The ground-state spin of Fe₇ as a sulfide-bridged trigonal prism with one end capped

Site 1 is Fe²⁺ (s = 2); sites 2…7 are Fe³⁺ (s = 5/2). H = Σ J Sᵢ·Sⱼ over 12 bonds (model values, cm⁻¹):
J = 400 on 2–3, 2–4, 2–5, 3–4, 3–6, 4–7, 5–6, 5–7, 6–7
J = 250 on 1–2, 1–3, 1–4
Without diagonalizing, which total spin from 0 to 17 has the least energy E(S)? M is the total Sᶻ.

Bounds are rounded outwards (lower ones down, upper ones up). Differences and the percentage come from the printed bounds.

Lieb–Mattis fails on the loop 1–2–3–1, with its 3 antiferromagnetic bonds. A best collinear state turns 3, 4, 5 down and frustrates 1–2, 3–4, 6–7, for an energy −26250 + 2×6250 = −13750 and |M| = 2.

S(A) sums the spins on the sites A, and a ⊗ b → c gives the sizes of two spins and of their sum. In a coupled state Sᵢ acts as gᵢS(A) (projection theorem), with g = 1 at first. Joining A to B adds the energy K times the product S(A)·S(B), where K = Σ J gᵢgⱼ over the bonds between them:
  Align S(1,7) to 9/2: g = 4/9 for s = 2 and 5/9 for s = 5/2.
  Align S(3,5) to 5: g = 1/2.
  S(1,7) with S₄, 9/2 ⊗ 5/2 → 2: product (6 − 24.75 − 8.75)/2 = −13.75, K = 250×(4/9) + 400×(5/9) = 1000/3, energy −13750/3; g scales by (24.75 − 13.75)/6 = 11/6 and −5/6.
  S₂ with S(3,5), 5/2 ⊗ 5 → 5/2: product (8.75 − 8.75 − 30)/2 = −15, K = 2×400×(1/2) = 400, energy −6000; g scales by (8.75 − 15)/8.75 = −5/7 and 12/7.
  S(2,3,5) with S₆, 5/2 ⊗ 5/2 → 1: product (2 − 8.75 − 8.75)/2 = −7.75, K = 2×400×(6/7) = 4800/7, energy −37200/7; g scales by 1/2 and 1/2.
  S(1,4,7) with S(2,3,5,6), 2 ⊗ 1 → 1: product (2 − 6 − 2)/2 = −3, K = 250×(−5/14)×(22/27) + 250×(3/7)×(22/27) + 400×(−5/6)×(−5/14) + 400×(−5/6)×(3/7) + 400×(3/7)×(55/54) + 400×(1/2)×(55/54) = 7750/21, energy −7750/7.
So min E ≤ −13750/3 − 6000 − 37200/7 − 7750/7 < −17004, with S = 1. A matrix-product state certifies E(2) ≤ −18290. Any sector with a lower bound above that is out.

Split H − 1400M into solvable pieces, whose minima add up to a lower bound. M′ is a piece's own M:
  400 S₂·S₅ − 400M′ is least at 5/2 ⊗ 5/2 → 0: 400×(−8.75) − 400×0 = −3500; likewise S₃·S₆ and S₄·S₇
  75 S(2,3,4)² − 125M′ is least at spin 1/2: 75×0.75 − 125×(1/2) = −6.25
  200 S(5,6,7)² − 1000M′ is least at spin 3/2: 200×3.75 − 1000×(3/2) = −750
  125 S(1,2,3,4)² − 875M′ is least at spin 5/2: 125×8.75 − 875×(5/2) = −1093.75
Bonds in several pieces get their full J: 250 + 150 = 400 on 2–3 (and bonds equivalent by symmetry). The pieces' fields total 875 on 1; 875 + 400 + 125 = 1400 on 2, 3, 4; 1000 + 400 = 1400 on 5, 6, 7. The field missing on single spins costs at most 525×2 = 1050. Subtract the squares' s(s+1) terms, 11250. The sum is −3×3500 − 6.25 − 750 − 1093.75 − 1050 − 11250 = −24650, so at M = S, E(S) ≥ −24650 + 1400S. That reaches −18290 at S ≈ 4.54, and excludes S ≥ 5.

A moment bound minimizes ⟨H⟩ requiring only ⟨O†O⟩ ≥ 0 for spin polynomials O of a given degree (at degree 3, scalars and vectors on connected sites), and that S² acts as S(S+1) in the moments used. Optimality adds two facts about a sector's lowest state: ⟨[H, Sᵢ·Sⱼ×Sₖ]⟩ = 0, and ⟨[O, [H, O]]⟩ ≥ 0 for O = Σ c Sᵢ·Sⱼ. Certified bounds on E(S) (costs are for S = 2), with a dash where one wasn't run:
S | multiplets | degree 1 (6 moments, <0.1 s) ≥ | degree 2 (56, <0.1 s) ≥ | + optimality (56, <0.1 s) ≥ | + degree 3 (286, 0.3 s) ≥ | trial ≤
0 | 475 | −20982 | −18434 | −18309 | −18011 | −17933
1 | 1365 | −21373 | −18730 | −18603 | −18346 | −18266
2 | 2085 | −21235 | −18681 | −18543 | −18306 | −18290
3 | 2555 | −20752 | −18076 | −17948 | −17701 | −17620
4 | 2745 | −19932 | −17127 | – | – | –
The spins not listed are already excluded.

Degree 1 removes none; degree 2 removes S = 3 and 4; optimality removes none; degree 3 removes S = 0. E(2) is enclosed to 16 cm⁻¹ (0.087% of 18290). The bounds don't decide between S = 1 and 2. The trial energy for S = 1 is 24 cm⁻¹ above that for 2, and E(1) is enclosed to 80.

Uncertified mean ⟨Sᶻᵢ⟩ at M = S = 2 in the last relaxation (trial state in brackets): 1.96 (1.96) on {1}, −0.20 (−0.20) on {2,3,4}, 0.22 (0.21) on {5,6,7}. Over all sites they add up to M, apart from rounding.